Bounds from closed walks for the Hubbard model on the square tube at n = 1

Spin-½ electrons move on an infinite one-dimensional lattice with sites A, B, C and D in each cell. Each cell's bonds, with the far end's cell offset in brackets, are of two types:
  α (legs): A–A(1), B–B(1), C–C(1), D–D(1), with t = 1
  β (rungs): A–B, A–D, B–C, C–D, with t = 0.5
Each site has four bonds.

  H = −Σ_bonds t T_ij + Σ_sites U d_i,

with T_ij = Σ_σ (c†_iσ c_jσ + h.c.), n_i = n_i↑ + n_i↓ and d_i = n_i↑ n_i↓. Here U = 5. There is n = 1 electron per site, and e is the ground-state energy per site. What do closed walks prove about e and ⟨d⟩?

Bounds are rounded outwards (lower ones down, upper ones up). Gaps come from the printed bounds, as does the percentage after “at least”, which is rounded down.

The Langer–Mattis bound. The lattice is bipartite, so averaging over particle–hole conjugation makes every ⟨n_iσ⟩ = ½. Then b_iσ = (2n_i,−σ − 1)c_iσ has {b, b†} = 1 and ⟨{c, b†}⟩ = 0, so c and b obey Pauli's principle as two orbitals would. Since d = (c†b + b†c)/4 + n_σ/2, H is quadratic in them apart from U/4 per site, and a level ε of the hopping matrix gives the block [[ε, 0.625], [0.625, 0]] for each spin. Filling the negative levels gives
  e ≥ 1.25 − avg √(ε² + 1.5625),
where avg is the mean over that matrix's spectrum. The Fermi sea in a staggered magnetic field ±Δ has ⟨d_i⟩ = ¼ − m_i², m_i being its staggered shift of ⟨n_i↑⟩. With |U|m² ≥ 2Δm − Δ²/|U|,
  e ≤ 1.25 + Δ²/5 − avg √(ε² + Δ²).

At wave number k the levels solve ε⁴ + (8 cos k)ε³ + (11 + 12 cos 2k)ε² + (20 cos k + 8 cos 3k)ε + 4 + 6 cos 2k + 2 cos 4k = 0. Let w count the walks of j steps to each site, weighted by the product of their t. Then Σw², averaged over the start, is M_2j = avg ε^2j.
  From A (and likewise B, C and D), by j:
    1: 1 on A(−1), A(1); 0.5 on B, D. Σw² = 2.5.
    2: 2.5 on A; 1 on A(−2), B(−1), D(−1), B(1), D(1), A(2); 0.5 on C. Σw² = 12.5.
    3: 4.5 on A(−1), A(1); 3.5 on B, D; 1.5 on B(−2), D(−2), C(−1), C(1), B(2), D(2); 1 on A(−3), A(3). Σw² = 80.5.
    4: 12.5 on A; 8 on B(−1), D(−1), B(1), D(1); 7 on A(−2), A(2); 6.5 on C; 3 on C(−2), C(2); 2 on B(−3), D(−3), B(3), D(3); 1 on A(−4), A(4). Σw² = 588.5.
    5: 27.5 on A(−1), A(1); 25.5 on B, D; 17.5 on C(−1), C(1); 15 on B(−2), D(−2), B(2), D(2); 10 on A(−3), A(3); 5 on C(−3), C(3); 2.5 on B(−4), D(−4), B(4), D(4); 1 on A(−5), A(5). Σw² = 4602.5.
    6: 80.5 on A; 63 on 4 sites; 60.5 on C; 52.5 on A(−2), A(2); 37.5 on C(−2), C(2); 25 on 4 sites; 13.5 on A(−4), A(4); 7.5 on C(−4), C(4); 3 on 4 sites; 1 on A(−6), A(6). Σw² = 37356.5.
So M_2 = 2.5, M_4 = 12.5, M_6 = 80.5, M_8 = 588.5, M_10 = 4602.5 and M_12 = 37356.5.

In x = ε², the square root has negative even derivatives and positive odd ones. So Gauss's quadrature overestimates its mean, and Radau's, with an extra node at x = 0, underestimates it.
  One Gauss node, at M_2: e ≥ 1.25 − √(2.5 + 1.5625) ≥ −0.7656.
  One Radau node, at M_4/M_2 = 5 with weight M_2²/M_4 = 0.5, and Δ = 2.1: 1.25 + 0.882 − (0.5) × 2.1 − (0.5)√(5 + 4.41) gives e ≤ −0.4517.
More nodes are zeros of the orthogonal polynomials P_(j+1) = εP_j − a_j P_(j−1), with a_j = 2.5, 2.5, 2.88, 184/75, 1105/552, 13235/7176. Each sum is of weight × square root, and its bound is certified from unrounded values.
  Gauss, to M_6: 25x² − 197x + 180 = 0 at 1.05494 and 6.82506; 0.74956 × 1.61785 + 0.25044 × 2.89613 ≈ 1.93798, so e ≥ −0.6880.
  Radau, to M_8, Δ = 2.1: 15x² − 155x + 292 = 0 at 2.47821 and 7.85512; 0.31507 × 2.10000 + 0.53566 × 2.62454 + 0.14927 × 3.50216 ≈ 2.59028, so e ≤ −0.4582.
  Gauss, to M_10: 552x³ − 6809x² + 19453x − 7956 = 0 at 0.48954, 3.54845 and 8.29715; 0.51619 × 1.43249 + 0.37209 × 2.26074 + 0.11172 × 3.14001 ≈ 1.93144, so e ≥ −0.6815.
  Radau, to M_12, Δ = 2.1: 117x³ − 1659x² + 6353x − 5887 = 0 at 1.36851, 4.34077 and 8.47021; 0.22482 × 2.10000 + 0.42514 × 2.40385 + 0.25348 × 2.95817 + 0.09656 × 3.58890 ≈ 2.59048, so e ≤ −0.4584.
Walks of 16 steps give −0.6810 ≤ e ≤ −0.4584, and of 24 or 32 steps give −0.6809 ≤ e ≤ −0.4584, in <0.1 s. By Radau's rule the lower formula is at most −0.6808.

Anderson's bound instead spreads one cell of H − μN over equivalent terms of an operator h on the sites A0 B0 A1 B1 C1 B2, numbered from 1, and takes its lowest level over all particle numbers. Sites are named by position, so B1 is site B of cell 1. The best weights, at μ = 2.5, round to
  h = −0.09 T_13 − 2.03 T_24 − 1.88 T_46 − 0.18 T_12 − 0.97 T_34 − 0.85 T_45 + 0.35 d_1 + 2.07 d_2 − 0.01 d_3 + 16.29 d_4 − 0.05 d_5 + 1.35 d_6 − 0.17 n_1 − 1.03 n_2 + 0.01 n_3 − 8.15 n_4 + 0.02 n_5 − 0.68 n_6.
With 0, 1, 2, … electrons the lowest levels are about 0.00, −9.24, −12.12, −12.71, −12.939, −12.981, −12.983, −12.987, −12.939, −12.70, −12.11, −9.24, 0.00. The proved minimum gives e ≥ [−12.9870 + 2.5 × 4]/4 ≥ −0.7468. A separate certificate, not shown, has less rounded coefficients, and its own minimum over all particle numbers gives −0.7458.
Below, U varies, and the best bounds' gap is relative to |upper bound|.
U | Langer–Mattis | cluster | upper bound | gap
1.25 | −1.1025 | −1.2993 | −1.0393 | 6.1%
2.5 | −0.9217 | −1.0748 | −0.7653 | 20%
5 | −0.6809 | −0.7458 | −0.4584 | 49%
10 | −0.4309 | −0.4072 | −0.2439 | 67%
20 | −0.2389 | −0.1937 | −0.1242 | 56%
The cluster is better at U = 10 and 20. At large U the two formulas tend to −5/|U| and −2.5/|U|.

At U = 5, a matrix-product state of bond dimension 100 improves the upper bound to −0.5031, so at least 20% of the gap between the two 32-step bounds lies on the upper side. Thus −0.6809 ≤ e ≤ −0.5031. The lower bound comes from walks of 32 steps, by a separate certificate that is not shown. Since e is concave in U with slope ⟨d⟩, the chord to U = 20 gives ⟨d⟩ ≥ (−0.1937 + 0.5031)/15 ≥ 0.020, and that to U = 1.25 gives ⟨d⟩ ≤ (−0.5031 + 1.1025)/3.75 ≤ 0.160. Uncertified, the lower formula's slope is 0.074, and the best trial state has 0.069.